Testing the largest local energy for a quadratic-plus-quartic potential in five dimensions

A particle in five dimensions has H = −∇² + V with V = 9r⁴ + r²/4 (ħ²/2m = 1). E₀ is its lowest energy with angular momentum ℓ = 2. Writing ψ = r²Yf(r), with Y a spherical harmonic, makes f a radial function in 9 dimensions, with ∇²f = f″ + 8f′/r and weight r⁸. Let φ > 0 stand for f and have −φ′/φ = W, where W = −3r² − r. Prove or refute the claim E₀ ≤ sup Hφ/φ.

Bounds are rounded outwards (lower ones down, upper ones up). Gaps and percentages come from the rounded numbers as printed.

The local energy is U = Hφ/φ = V + div W − W², where div W = W′ + 8W/r. Here
  div W = −30r − 9 and W² = 9r⁴ + 6r³ + r²
  U = −6r³ − 3r²/4 − 30r − 9
  −9 − U = 6r³ + 3r²/4 + 30r ≥ 0
so sup U ≤ −9. That would bound E₀ if φ were a trial state, but it is not normalizable.

The other half of Barta's inequality, E₀ ≥ inf U, holds for any other W too, and needs no decay. With W = ar, U = 9r⁴ + (1/4 − a²)r² + 9a, and inf U is largest near a = 4.34. For W = 4r,
  div W = 36 and W² = 16r²
  U = 9r⁴ − 63r²/4 + 36
  U − 29 = 9r⁴ − 63r²/4 + 7 = 9(r² − 7/8)² + 7/64 ≥ 0
so E₀ ≥ 29. That exceeds −9, so the claim is false.

Upper bound. The state f = e^(−ar²/2) has ⟨rⁿ⁺²⟩/⟨rⁿ⟩ = (n + 9)/(2a), and kinetic energy 9a/2. So ⟨H⟩ = 9a/2 + 891/(4a²) + 9/(8a), which has a minimum near a = 4.64, and a = 5 gives E₀ ≤ 45/2 + 891/100 + 9/40 = 6327/200 < 31.64.

So 29.00 ≤ E₀ ≤ 31.64, a gap of 8.4% of the height above the bottom of the well. Numerically (uncertified) E₀ ≈ 31.288. On the same scale the lower bound misses it by 7.3%, and the upper by 1.1%.